Power iteration with two-sided bounds for a lattice exciton on a cube

The bonds ⟨ij⟩ are 1–2, 1–4, 1–5, 2–3, 2–6, 3–4, 3–7, 4–8, 5–6, 5–8, 6–7, 7–8. An electron hops with amplitude −t and a hole with −t′. They have energy U on the same site and V on bonded sites. Enclose the lowest eigenvalue E₀ for
  (a) t = 1; t′ = 2; U = −6; V = −1
  (b) t = 2; t′ = 3; U = −3; V = 0
  (c) t = 1; t′ = 1; U = −12; V = −2
  (d) t = 1; t′ = 4; U = −2; V = −2

Bounds are rounded outwards (lower ones down, upper ones up). Percentages come from the rounded numbers as printed.

(a) Let ψ depend on the particles' sites, in the order named. No off-diagonal element is positive, so by Perron–Frobenius some ground state is nonnegative and has every symmetry. Up to the site permutations (1 2 3 7 8 5)(4 6), (1 3)(5 7) and (1 6)(4 7), the amplitudes (with their weights) are ψ₁ on [1,1] (8), ψ₂ on [1,2] (24), ψ₃ on [1,3] (24), ψ₄ on [1,7] (8). The weight w counts the configurations that share an amplitude. H is symmetric for the squared norm Σ wψ², and ⟨H⟩ = Σ wψ(Hψ)/Σ wψ². On the amplitudes, H acts as
  (Hψ)₁ = −6ψ₁ − 9ψ₂
  (Hψ)₂ = −3ψ₁ − ψ₂ − 6ψ₃
  (Hψ)₃ = −6ψ₂ − 3ψ₄
  (Hψ)₄ = −9ψ₃

For any positive ψ, E₀ lies between the least and the greatest ratio Hψ/ψ (Collatz–Wielandt), taken entry by entry. A well-chosen constant minus H amplifies the ground state. Apply −1 − H repeatedly, removing common factors. Each row gives valid bounds, rounded outwards, with the first entry that sets each, and the best are kept:
ψ | Hψ | least ratio | greatest ratio
(1, 1, 1, 1) | (−15, −10, −9, −9) | −15.0000 (ψ₁) | −9.0000 (ψ₃)
(14, 9, 8, 8) | (−165, −99, −78, −72) | −11.7858 (ψ₁) | −9.0000 (ψ₄)
(151, 90, 70, 64) | (−1716, −963, −732, −630) | −11.3643 (ψ₁) | −9.8437 (ψ₄)
The last ψ has ⟨H⟩ = (−2072928 − 2080080 − 1229760 − 322560)/(182408 + 194400 + 117600 + 32768) ≤ −10.8224.

Hence −11.3643 ≤ E₀ ≤ −10.8224, a gap of 11% of the trial energy's depth below the best unsymmetrized configuration (at −6). Numerically (uncertified) E₀ ≈ −10.8581, so the lower bound has 93% of the slack.

(b) Now
  (Hψ)₁ = −3ψ₁ − 15ψ₂
  (Hψ)₂ = −5ψ₁ − 10ψ₃
  (Hψ)₃ = −10ψ₂ − 5ψ₄
  (Hψ)₄ = −15ψ₃

Apply 3 − H repeatedly:
ψ | Hψ | least ratio | greatest ratio
(1, 1, 1, 1) | (−18, −15, −15, −15) | −18.0000 (ψ₁) | −15.0000 (ψ₂)
(7, 6, 6, 6) | (−111, −95, −90, −90) | −15.8572 (ψ₁) | −15.0000 (ψ₃)
(132, 113, 108, 108) | (−2091, −1740, −1670, −1620) | −15.8410 (ψ₁) | −15.0000 (ψ₄)
The last ψ has ⟨H⟩ = (−2208096 − 4718880 − 4328640 − 1399680)/(139392 + 306456 + 279936 + 93312) ≤ −15.4503.

Hence −15.8410 ≤ E₀ ≤ −15.4503, a gap of 3.1% of the trial energy's depth below the best unsymmetrized configuration (at −3). Numerically E₀ ≈ −15.4545, so the lower bound has 99% of the slack.

(c) Now
  (Hψ)₁ = −12ψ₁ − 6ψ₂
  (Hψ)₂ = −2ψ₁ − 2ψ₂ − 4ψ₃
  (Hψ)₃ = −4ψ₂ − 2ψ₄
  (Hψ)₄ = −6ψ₃

Apply −2 − H repeatedly:
ψ | Hψ | least ratio | greatest ratio
(1, 1, 1, 1) | (−18, −8, −6, −6) | −18.0000 (ψ₁) | −6.0000 (ψ₃)
(8, 3, 2, 2) | (−114, −30, −16, −12) | −14.2500 (ψ₁) | −6.0000 (ψ₄)
(49, 12, 6, 4) | (−660, −146, −56, −36) | −13.4694 (ψ₁) | −9.0000 (ψ₄)
(281, 61, 22, 14) | (−3738, −772, −272, −132) | −13.3025 (ψ₁) | −9.4285 (ψ₄)
The last ψ has ⟨H⟩ = −9691632/734176 ≤ −13.2006.

Hence −13.3025 ≤ E₀ ≤ −13.2006, a gap of 8.5% of the trial energy's depth below the best unsymmetrized configuration (at −12). Numerically E₀ ≈ −13.2109, so the lower bound has 90% of the slack.

(d) Now
  (Hψ)₁ = −2ψ₁ − 15ψ₂
  (Hψ)₂ = −5ψ₁ − 2ψ₂ − 10ψ₃
  (Hψ)₃ = −10ψ₂ − 5ψ₄
  (Hψ)₄ = −15ψ₃

Apply 4 − H repeatedly:
ψ | Hψ | least ratio | greatest ratio
(1, 1, 1, 1) | (−17, −17, −15, −15) | −17.0000 (ψ₁) | −15.0000 (ψ₃)
(21, 21, 19, 19) | (−357, −337, −305, −285) | −17.0000 (ψ₁) | −15.0000 (ψ₄)
(441, 421, 381, 361) | (−7197, −6857, −6015, −5715) | −16.3198 (ψ₁) | −15.7874 (ψ₃)
The last ψ has ⟨H⟩ = −166180224/10336064 ≤ −16.0777.

Hence −16.3198 ≤ E₀ ≤ −16.0777, a gap of 1.7% of the trial energy's depth below the best unsymmetrized configuration (at −2). Numerically E₀ ≈ −16.0827, so the lower bound has 98% of the slack.